A moment bootstrap for the spinless t–V model on a chain with four-rings, hexagons and five sites per cell at n = 1/2

Spinless fermions move on an infinite one-dimensional lattice with sites A, B, C, D and E in each cell. Each cell's bonds, with the far end's cell offset in brackets, are of four types:
  α: A–D, A–E
  β: B–D, B–E, C–D, C–E
  γ: A–A(1)
  δ: C–B(1)
Coordination numbers are 4 for A, and 3 for B, C, D and E.

  H = Σ_bonds [−t T_ij + V q_i q_j],

with T_ij = c†_i c_j + h.c. and q_i = n_i − ½. Here t = 1 and V = 1.5. There are n = 1/2 fermions per site, or 5/2 per cell, and e is the ground-state energy per site. Which families of operators raise the lower bound on e most?

Bounds on e are rounded outwards (lower ones down, upper ones up), and a tiny safety margin can shift even round values. Gaps and percentages come from the rounded bounds.

For any operators O_a, the matrix ⟨O_a† O_b⟩ is positive semidefinite. The expectation values (moments) of a ground state averaged over the symmetries of H, particle–hole included, obey this. So the least energy of all symmetric moments that do, and that have the given density, is a lower bound, which a sum of squares certifies. Sites are named by position, so B1 is site B of cell 1. The equations of motion
  [c(A1), H] = −[c(A0) + c(D1) + c(E1) + c(A2)] + 1.5 [q(A0) + q(D1) + q(E1) + q(A2)] c(A1),
  [c(B1), H] = −[c(C0) + c(D1) + c(E1)] + 1.5 [q(C0) + q(D1) + q(E1)] c(B1),
  [c(D0), H] = −[c(A0) + c(B0) + c(C0)] + 1.5 [q(A0) + q(B0) + q(C0)] c(D0)
suggest which O to try.

Positive density matrices on single bonds, kept throughout, give e ≥ −2.2001. At that optimum the amplitudes g = ⟨c†_i c_j⟩ around site A have Σg² = 4 × 0.500² ≈ 1.000, above Pauli's limit ⟨n⟩(1 − ⟨n⟩) = 0.500 × 0.500 ≈ 0.250. Operators are taken from windows: those of radius 0 to 5, counted in bonds, around the sites C0 B1 hold 2, 6, 10, 14, 20 and 28 sites. Taking as O every c_i and c†_i in the largest window gives −1.3125. With windows of radius 0, 1, 2, 3 and 5 this bound is −2.2001, −1.8001, −1.3791, −1.3206 and −1.3125.

Upper bounds come from trial states. Uncorrelated sites, filled at random, have energy 0. A Hartree–Fock state in a doubled cell (densities that differ by up to 0.76 on equivalent sites) gives e ≤ −0.9578. A matrix-product state of bond dimension 16 gives e ≤ −0.9613. A gap is the distance from a lower bound to −0.9613, relative to the energy 0.9613 gained over the uncorrelated sites.

Each round now tries every remaining family and keeps the best. One-site operators fill the window of radius 5, and the others that of radius 4, which has 28 bonds. Here a pair i, j is a bond; a triple i, j, k is any three connected sites; l is two bonds from i. Adjoints are included. The 6-site ρ is the density matrix of the sites A0 C0 D0 E0 A1 B1. A ground state also has ⟨[H, O]⟩ = 0, which is tried for number-conserving O of low degree whose equation needs no new moments. Trials above a size limit were skipped. Each entry is the rise of the rounded lower bound, in percent of the distance 0.3512 from −1.3125 to the upper bound, and 0 stands for anything under 0.05.
family | new moments at first | round 1 | round 2 | round 3
{n_i, c†_i c_j} | 168 | 54.7 | 2.4 | 0.4
c_i c_j | 63 | 0 | 0.1 | 0.1
q_i c_j | 196 | 85.3 | not tried | not tried
c†_i c_j c_k | 1143 | 0 | not tried | not tried
q_i q_j c_k | 1233 | 85.4 | kept | kept
c_i c_j c_k | 173 | 0 | 4.6 | kept
c†_i c_l | 278 | 0 | 0 | not tried
c_i c_l | 150 | 0 | 0 | 0
6-site ρ | 126 | 61.7 | 4.5 | 2.1
⟨[H, O]⟩ = 0 | 0 | no equations | 0.3 | 0.4
Once q_i q_j c_k is in, the gain from c_i c_j c_k grows from 0% to 4.6%. Most of what 6-site ρ offered in round 1 is also supplied by q_i q_j c_k. Most of what {n_i, c†_i c_j} offered in round 1 is also supplied by q_i q_j c_k.

In the ladder each row adds to those above it. The last columns are some uncertified means at one optimum. Sums and limits use their unrounded values.
added | moments | largest matrix | seconds for this solve alone | lower bound | gap | T_ij on α | T_ij on β | q_i q_j on β | T_ij on γ | T_ij on δ | Σg² | Pauli's limit
bonds only | 8 | 2 | <0.1 | −2.2001 | 129% | 1.000 | 1.000 | −0.250 | 1.000 | 1.000 | 1.000 | 0.250
c_i | 35 | 28 | <0.1 | −1.3125 | 37% | 0.394 | 0.393 | −0.250 | 0.495 | 0.709 | 0.200 | 0.250
q_i q_j c_k | 1268 | 202 | 4 | −1.0124 | 5.3% | 0.330 | 0.373 | −0.163 | 0.406 | 0.508 | 0.137 | 0.250
c_i c_j c_k | 1407 | 202 | 3 | −0.9961 | 3.6% | 0.327 | 0.366 | −0.160 | 0.385 | 0.512 | 0.128 | 0.250
6-site ρ | 1470 | 202 | 3 | −0.9889 | 2.9% | 0.321 | 0.370 | −0.156 | 0.389 | 0.506 | 0.127 | 0.250

From the bound −0.9889 after round 3, leaving out c_i costs 0.1088; q_i q_j c_k costs 0.1070; c_i c_j c_k costs 0.0078; 6-site ρ costs 0.0072.

The gap 0.0276 of the best bound splits among the terms of H by the difference of their uncertified means:
term | coefficient per site | mean in the bound | in the best trial state | part of the gap
T_ij on α bonds | −0.4 | 0.3209 | 0.3211 | −0.0001
q_i q_j on α bonds | 0.6 | −0.1572 | −0.1569 | 0.0002
T_ij on β bonds | −0.8 | 0.3698 | 0.3542 | 0.0125
q_i q_j on β bonds | 1.2 | −0.1563 | −0.1580 | −0.0020
T_ij on γ bonds | −0.2 | 0.3888 | 0.3528 | 0.0072
q_i q_j on γ bonds | 0.3 | −0.1687 | −0.1538 | 0.0045
T_ij on δ bonds | −0.2 | 0.5057 | 0.4852 | 0.0041
q_i q_j on δ bonds | 0.3 | −0.1774 | −0.1737 | 0.0011
These approximate parts add up to 0.0275.

Result: −0.9889 ≤ e ≤ −0.9613, a gap of 2.9%.